Young-diagram inequalities for the SU(4) bond-alternating chain

For each n ∈ ℤ, the sites aₙ and bₙ have four states (colours), P swaps two sites, and

H = Σₙ [4 P(aₙ, bₙ) + P(bₙ, aₙ₊₁)].

Bound the ground-state energy per cell, e, in exact rationals.

Bounds and percentage ranges are rounded outwards (lower ends down, upper ends up), but values after ≈ are rounded to the nearest. The gap and percentages come from the printed bounds.

Averaged over n, let x = ⟨P(aₙ, bₙ)⟩ and y = ⟨P(bₙ, aₙ₊₁)⟩, so that e = 4x + y. A block here is two groups of sites, with one coupling inside each and one between them. The sum P(A) of all swaps in a group equals Σ(column − row) over the boxes of its Young diagram, which has at most four rows and is written by row lengths. The swaps across are P(A; B) = P(A ∪ B) − P(A) − P(B), and α⊗β → γ gives the diagrams of A, B and A ∪ B. A block's lowest level, averaged over its images under the lattice's symmetries, is a linear inequality on the means, and a linear program combines these.

Single bonds give x ≥ −1 and y ≥ −1, so e ≥ −4 − 1 = −5. Such blocks of three, four, five or six gain nothing in x and y alone.

Bring in the uncoupled p = ⟨P(aₙ, aₙ₊₁) + P(bₙ, bₙ₊₁)⟩/2, which must cancel in the end:
- 2P(a₁, a₂; b₁) − P(a₁, a₂) is least for [11]⊗[1] → [111], at 2(−3 + 1) − (−1) = −3, tied with [2]⊗[1] → [21], so 2x + 2y − p ≥ −3.
- P(a₁, b₁, b₂, a₃; a₂) is least for [211]⊗[1] → [2111], at −5 + 2 = −3, so x + y + 2p ≥ −3.
Then e = 3x + (2/5)(2x + 2y − p) + (1/5)(x + y + 2p) ≥ −3 − 6/5 − 3/5 = −24/5 = −4.8. An optimal point is x = −1, y = −4/5, p = −3/5.

Bring in the uncoupled q = ⟨P(aₙ, bₙ₊₁)⟩, r = ⟨P(bₙ, aₙ₊₂)⟩ and t = ⟨P(aₙ, aₙ₊₂) + P(bₙ, bₙ₊₂)⟩/2, which must cancel in the end:
- 2P(b₁, a₂, b₂, a₃; a₁, b₃) + 3P(b₁, a₂, b₂, a₃) is least for [1111]⊗[11] → [2211], at 2(−5 + 6 + 1) + 3×(−6) = −14, tied with [1111]⊗[2] → [3111] and [211]⊗[2] → [2211], so 7x + 6y + 10p + 4q + 3r + 4t ≥ −14.
- 3P(a₁, b₂, a₃; a₂) − P(a₁, b₂, a₃) is least for [111]⊗[1] → [1111], at 3(−6 + 3) − (−3) = −6, tied with [21]⊗[1] → [211] and [3]⊗[1] → [31], so 3x − y + 6p − q − t ≥ −6.
- 2P(b₁, a₃; a₂) − P(b₁, a₃) is least for [11]⊗[1] → [111], at 2(−3 + 1) − (−1) = −3, tied with [2]⊗[1] → [21], so 2y + 2p − r ≥ −3.
Then e = (23/8)x + (5/11)(2x + 2y − p) + (1/88)(7x + 6y + 10p + 4q + 3r + 4t) + (1/22)(3x − y + 6p − q − t) + (3/88)(2y + 2p − r) ≥ −23/8 − 15/11 − 7/44 − 3/11 − 9/88 = −105/22 ≈ −4.7727. An optimal point is x = −1, y = −17/22, p = −6/11, q = −1/11, r = 4/11, t = 13/22.

All two-group blocks of up to six among seven consecutive sites (ordered a₁, b₁, a₂, …), with 9 unknowns, stay at −105/22. The uncoupled p, q, r and t were picked with hindsight, by trying subsets of the means in this program's certificate.

From above, take products of antisymmetrized blocks. A swap is −1 inside one, and between blocks its mean is the chance of equal colours. Periods of 1, 2, 3 and 4 cells were searched.
- Single sites, repeated every cell: give colour 1 to a₁ and colour 2 to b₁. Then x = 0 and y = 0, so e ≤ 0.
- Pairs, repeated every two cells: antisymmetrize a₁b₁ in colours {1, 2} and a₂b₂ in colours {3, 4}. Then x = −1 and y = 0, so e ≤ −4.
- Up to four sites, repeated every two cells: antisymmetrize a₁b₁a₂b₂ in a singlet. Then x = −1 and y = (−1 + 1/4)/2 = −3/8, so e ≤ −35/8 = −4.375.

Numerically, weighted clusters of 8 sites certify e ≥ −4.581 (1 s), and a matrix-product state of bond dimension 32 certifies e ≤ −4.477 (3 s). The gap between the rational bounds −105/22 and −35/8 is 0.398, about 6.9% of the best upper bound's depth below the infinite-temperature energy of 1.25. By the numerical bounds, the rational lower bound's own error is 48 to 75% of that gap.

The matrix-product state has x = −0.983, y = −0.544, p = −0.395, q = −0.271, r = 0.410 and t = 0.390 (uncertified). Its excess over −105/22, which includes its own error, is the sum of each inequality's slack times its multiplier:

inequality | slack | multiplier | product
x ≥ −1 | 0.017 | 23/8 | 0.049
2x + 2y − p ≥ −3 | 0.341 | 5/11 | 0.155
7x + 6y + 10p + 4q + 3r + 4t ≥ −14 | 1.611 | 1/88 | 0.018
3x − y + 6p − q − t ≥ −6 | 1.106 | 1/22 | 0.050
2y + 2p − r ≥ −3 | 0.712 | 3/88 | 0.024

These products, from the rounded means, add up to 0.296.